A quantum dot of 15 unit cubes in three layers

Layer 1:
· · · · · ·
A · · · · ·
· · · · · ·

Layer 2:
· B C · · ·
D E F · · ·
G H · · · ·

Layer 3:
· I J · · ·
· K L M N O
· · · · · ·

Layers are stacked along z, with x to the right and y up the page. Bound the lowest eigenvalue λ of the continuum −∇² in the union of A to O, with ψ = 0 on its surface. How much does λ rise when one cube is removed?

Bounds, including those on each rise, are rounded outwards (lower ones down, upper ones up). Gaps and rises come from the printed bounds.

Enlarging the dot lowers λ, so the enclosing 6×3×3 box gives λ ≥ π²(1/36 + 1/9 + 1/9) ≥ 2.467. The ball of the same volume 15, with a radius just under 1.5300, lies lower too (Faber–Krahn), so λ ≥ π²/1.5300² ≥ 4.216. Along a wall-to-wall chord of length ℓ, the kinetic energy is at least π²/ℓ² per unit probability. Summed over the axis-parallel chords through a point, 1/ℓ² is 1/9 + 1/9 + 1/4 = 17/36 in E; 1/25 + 1/4 + 1/4 = 27/50 in K and L; 1/9 + 1/4 + 1/4 = 11/18 in B, D and F; 1/4 + 1/4 + 1/4 = 3/4 in C, I and J; 1/9 + 1/4 + 1 = 49/36 in H; 1/4 + 1/4 + 1 = 3/2 in G; and no less in A, M, N and O. So λ ≥ 17π²/36 ≥ 4.660.

A plane section, which costs at least its own lowest level (certified separately), can replace two of the chords. Each cube then pays for its section and for the chord normal to it.

normal | sections and their lower bounds | a cheapest cube | λ ≥
x | BEHIK 4.69; CFJL 4.93; ADG 9.58; M, N, O 19.73 | K: 4.69 + π²/25 | 5.08
y | ADEFKLMNO 4.47; BCIJ 4.93; GH 12.33 | E: 4.47 + π²/9 | 5.56
z | BCDEFGH 3.68; IJKLMNO 4.69; A 19.73 | B: 3.68 + π²/4 | 6.14

The inscribed 2×2×2 box BCEFIJKL gives λ ≤ 3π²/4 ≤ 7.403. A better trial state mixes the normalized ground states of three boxes, each extended by zero: u₁ on BCEFIJKL (2×2×2, level 7.403), u₂ on DEGH (2×2×1, level 14.81) and u₃ on KLMNO (5×1×1, level 20.14). Where they overlap, (∫uᵢuⱼ, ∫∇uᵢ·∇uⱼ) is (0.0608, −0.150) for u₁u₂; (0.164, 0.876) for u₁u₃. These are rounded to the safe side, and ψ = 20u₁ + 2u₂ + u₃ has ∫ψ² ≥ 416.424 and ∫|∇ψ|² ≤ 3063.62, so λ ≤ 7.357.

Hersch's method gives each shared face its own number p, and adds p∫ψ² over that face to the energy on one side and −p∫ψ² on the other, which changes nothing in total. Each cube then separates into intervals with these Robin coefficients at their ends (∞ at walls), and λ is at least the lowest cube's level. The table gives each interval's two coefficients and its ground state, with rounded constants and coordinates measured within the cube, and adds up the exact levels, each rounded down.

cube | x ends: ground state | y | z | level ≥
A | (∞, ∞): sin(πx) | (∞, ∞): sin(πy) | (∞, −3.59): sinh(3.58z) | 9.86 + 9.86 − 12.85 = 6.87
B | (∞, 0.07): sin(1.61x) | (−0.35, ∞): sin(1.31(1−y)) | (∞, 0.05): sin(1.60z) | 2.60 + 1.71 + 2.56 = 6.87
C | (−0.07, ∞): sin(1.52(1−x)) | (−0.15, ∞): sin(1.47(1−y)) | (∞, −0.03): sin(1.55z) | 2.32 + 2.15 + 2.40 = 6.87
D | (∞, −2.17): sinh(2.11x) | (1.7, ∞): sin(2.22(1−y)) | (3.59, ∞): sin(2.53(1−z)) | −4.44 + 4.94 + 6.39 = 6.89
E | (2.17, 0.25): sin(1.25x + 0.52) | (2.73, 0.35): sin(1.36y + 0.46) | (∞, 0.57): sin(1.87z) | 1.55 + 1.85 + 3.48 = 6.88
F | (−0.25, ∞): sin(1.39(1−x)) | (∞, 0.15): sin(1.66y) | (∞, −0.13): sin(1.48z) | 1.94 + 2.75 + 2.20 = 6.89
G | (∞, −1.18): sinh(0.748x) | (∞, −1.7): sinh(1.55y) | (∞, ∞): sin(πz) | −0.56 − 2.42 + 9.86 = 6.88
H | (1.18, ∞): sin(2.09(1−x)) | (∞, −2.73): sinh(2.71y) | (∞, ∞): sin(πz) | 4.34 − 7.33 + 9.86 = 6.87
I | (∞, 0): sin(πx/2) | (−0.2, ∞): sin(1.43(1−y)) | (−0.05, ∞): sin(1.54(1−z)) | 2.46 + 2.05 + 2.36 = 6.87
J | (0, ∞): cos(πx/2) | (−0.27, ∞): sin(1.38(1−y)) | (0.03, ∞): sin(1.59(1−z)) | 2.46 + 1.89 + 2.52 = 6.87
K | (∞, 0.2): sin(1.69x) | (∞, 0.2): sin(1.69y) | (−0.57, ∞): sin(1.09(1−z)) | 2.85 + 2.85 + 1.18 = 6.88
L | (−0.2, 3.58): sin(1.09(1−x) + 0.30) | (∞, 0.27): sin(1.73y) | (0.13, ∞): sin(1.65(1−z)) | 1.19 + 2.97 + 2.72 = 6.88
M | (−3.58, 3.58): exp(−3.58x) | (∞, ∞): sin(πy) | (∞, ∞): sin(πz) | −12.82 + 9.86 + 9.86 = 6.90
N | (−3.58, 3.59): sinh(3.58(1−x) + 3.3) | (∞, ∞): sin(πy) | (∞, ∞): sin(πz) | −12.82 + 9.86 + 9.86 = 6.90
O | (−3.59, ∞): sinh(3.58(1−x)) | (∞, ∞): sin(πy) | (∞, ∞): sin(πz) | −12.85 + 9.86 + 9.86 = 6.87

Hence λ ≥ 6.87, set by A, B, C, H, I, J and O, which beats the planes' 6.14. Subdividing tightens this. Each row below uses the optimal p on its grid for the lower bound, and Rayleigh–Ritz with piecewise triquadratic functions for the upper one. Graded parts grow as 1:3:5 from both ends.

parts per side | numbers p | functions | lower | upper | gap/upper | time
1 | 20 | 43 | 6.89 | 7.29 | 5.5% | 9 ms
2 equal | 260 | 607 | 7.02 | 7.20 | 2.5% | 40 ms
4 equal | 2480 | 6175 | 7.100 | 7.179 | 1.1% | 0.4 s
4 graded | 2480 | 6175 | 7.120 | 7.174 | 0.75% | 0.5 s
6 graded | 8820 | 22463 | 7.143 | 7.170 | 0.38% | 4.7 s

Removing a cube can only raise λ. The same method encloses the new level, here for seven of the cubes, favouring the well-occupied ones, beside the (uncertified) probability that each held before. Rises are measured from [7.143, 7.170].

removed | probability | lower | upper | rise
C | 11% | 9.60 | 9.92 | 33% to 39%
E, which cuts off ADGH | 16% | 10.12 | 10.37 | 41% to 46%
F | 12% | 10.02 | 10.31 | 39% to 45%
H | 0.3% | 7.241 | 7.272 | 0.99% to 1.9%
J | 11% | 9.49 | 9.79 | 32% to 38%
K | 13% | 10.10 | 10.37 | 40% to 46%
L, which cuts off MNO | 13% | 9.80 | 10.10 | 36% to 42%